The scattering parameter of the tail 1/r⁸ − 1/r¹⁰ outside a hard core in the d wave, bounded by its Born series

In the continuum in three dimensions, H = −∇² + g v(r) (ħ = 1, mass ½), with v(r) = 1/r⁸ − 1/r¹⁰ outside a hard core at r = 1, where the wavefunction vanishes. At zero energy and ℓ = 2 the radial function R approaches r² − a/r³. How tightly do N Born terms confine a at g = −290 and g = 500, and what changes with v divided by r²?

Bounds are rounded outwards (lower ones down, upper ones up), as is the limit on the eigenvalues x, but coefficients in formulas go to the nearest. Percentages, except shares of μ, come from the printed numbers.

Expand r³R = Σ(−g)ⁿfₙ from the free solution f₀ = r⁵ − 1. Later orders are bounded and solve −fₙ₊₁″ + 4fₙ₊₁′/r = v fₙ with fₙ₊₁(1) = 0. Then a = 1 + m₀g − m₁g² + m₂g³ − …, with mₙ = fₙ₊₁(∞).

v f₀ = 1/r³ − 1/r⁵ − 1/r⁸ + 1/r¹⁰
f₁ = 205/1716 − 1/(6r) + 1/(24r³) + 1/(66r⁶) − 1/(104r⁸)
m₀ = 205/1716 ≈ 0.1194639
m₁ ≈ 0.0001037180, m₂ ≈ 2.860512×10⁻⁷, m₃ ≈ 8.793282×10⁻¹⁰, m₄ ≈ 2.764882×10⁻¹², m₅ ≈ 8.742543×10⁻¹⁵, m₆ ≈ 2.768497×10⁻¹⁷

These are moments of a positive measure μ on the eigenvalues x of the Birman–Schwinger kernel K = √v (−∇²)⁻¹ √v, and a − 1 = ∫ g dμ/(1 + gx). Here Tr K = 19/3432 ≈ 0.0055361 and Tr K² = 4101/369881512 ≈ 0.000011087, which exceeds each x², so 0 < x < 1/300. For g > −300, Jensen's inequality for dμ shows that 1 + (205g/1716)/(1 + 0.000868196g) is below a for repulsion and above it for attraction. For x dμ it gives a ≤ 1 + 205g/1716 − 0.000103718g²/(1 + 0.00275797g). For (1 − 300x)dμ, whose mean is (m₁ − 300m₂)/(m₀ − 300m₁) ≈ 0.000202637, it gives a ≥ 1 + 0.0940669g/(1 + 0.000202637g) + 0.0253970g/(1 + g/300). With m₀m₂ − m₁² ≈ 2.3415×10⁻⁸, m₀m₃ − m₁m₂ ≈ 7.5379×10⁻¹¹ and m₁m₃ − m₂² ≈ 9.3769×10⁻¹⁵, the two-point Gauss rule sharpens the first formula to 1 + (205g/1716 + 0.000280863g²)/(1 + 0.00321922g + 4.00458×10⁻⁷ g²). Decimals are shown rounded, while these formulas, the Born sums and the bounds use unrounded ones. The tables use such rules for N moments, fixing nodes at the ends of the range as needed (Radau, Lobatto), and gaps are relative to a − 1 as found by direct integration.

At g = −290 the sector has no bound state, since 290 < 300:
N | Born sum | lower | upper | gap
1 | −33.64 | −1039 | −33 | 797%
2 | −42.37 | −296 | −45 | 199%
3 | −49.34 | −249 | −77 | 136%
4 | −55.56 | −228 | −109 | 94%
5 | −61.23 | −205 | −123.6 | 64%
6 | −66.43 | −154 | −125.13 | 23%
7 | −71.21 | −128.7 | −125.2697 | 2.7%
Direct integration (uncertified) gives −125.2758, so the four-term sum misses by 55% and the Gauss rule by 13%.

At g = 500 the series diverges, its radius being below m₁/m₂ ≈ 362.6:
N | Born sum | lower | upper | gap
1 | 60.73 | 23.3 | 60.8 | 78%
2 | 34.80 | 42.6 | 51.1 | 18%
3 | 70.56 | 48.46 | 49.84 | 2.9%
4 | 15.60 | 48.95 | 49.29 | 0.71%
5 | 102.0 | 49.048 | 49.124 | 0.16%
6 | −34.60 | 49.1095 | 49.1177 | 0.017%
7 | 181.7 | 49.11016 | 49.111002 | 0.0018%
Direct integration (uncertified) gives 49.110925, so the upper bound has 53% of the slack at N = 4.

With v divided by r²:
v f₀ = 1/r⁵ − 1/r⁷ − 1/r¹⁰ + 1/r¹²
f₁ = 73/3900 − 1/(24r³) + 1/(50r⁵) + 1/(104r⁸) − 1/(150r¹⁰)
m₀ = 73/3900 ≈ 0.01871795
m₁ ≈ 0.00001793955, m₂ ≈ 2.947016×10⁻⁸, m₃ ≈ 5.167655×10⁻¹¹
Now Tr K = 23/7800 ≈ 0.0029487 and Tr K² = 63383/18366075000 ≈ 3.4511×10⁻⁶, so 0 < x < 1/538. For g > −538, 1 + 0.0103463g/(1 + 0.000229924g) + 0.00837165g/(1 + g/538) ≤ a ≤ 1 + 73g/3900 − 0.0000179395g²/(1 + 0.00164275g). At g = −290 that is −7.482 ≤ a ≤ −7.30, around the integrated −7.4112, a gap of 2.2% instead of 136%. The Gauss rule 1 + (73g/3900 + 0.0000177866g²)/(1 + 0.00190866g + 2.54853×10⁻⁷ g²) gives a ≤ −7.4038. Numerically, the largest x is 1/560.5 instead of 1/315.6, and its share of μ 48% instead of 23%.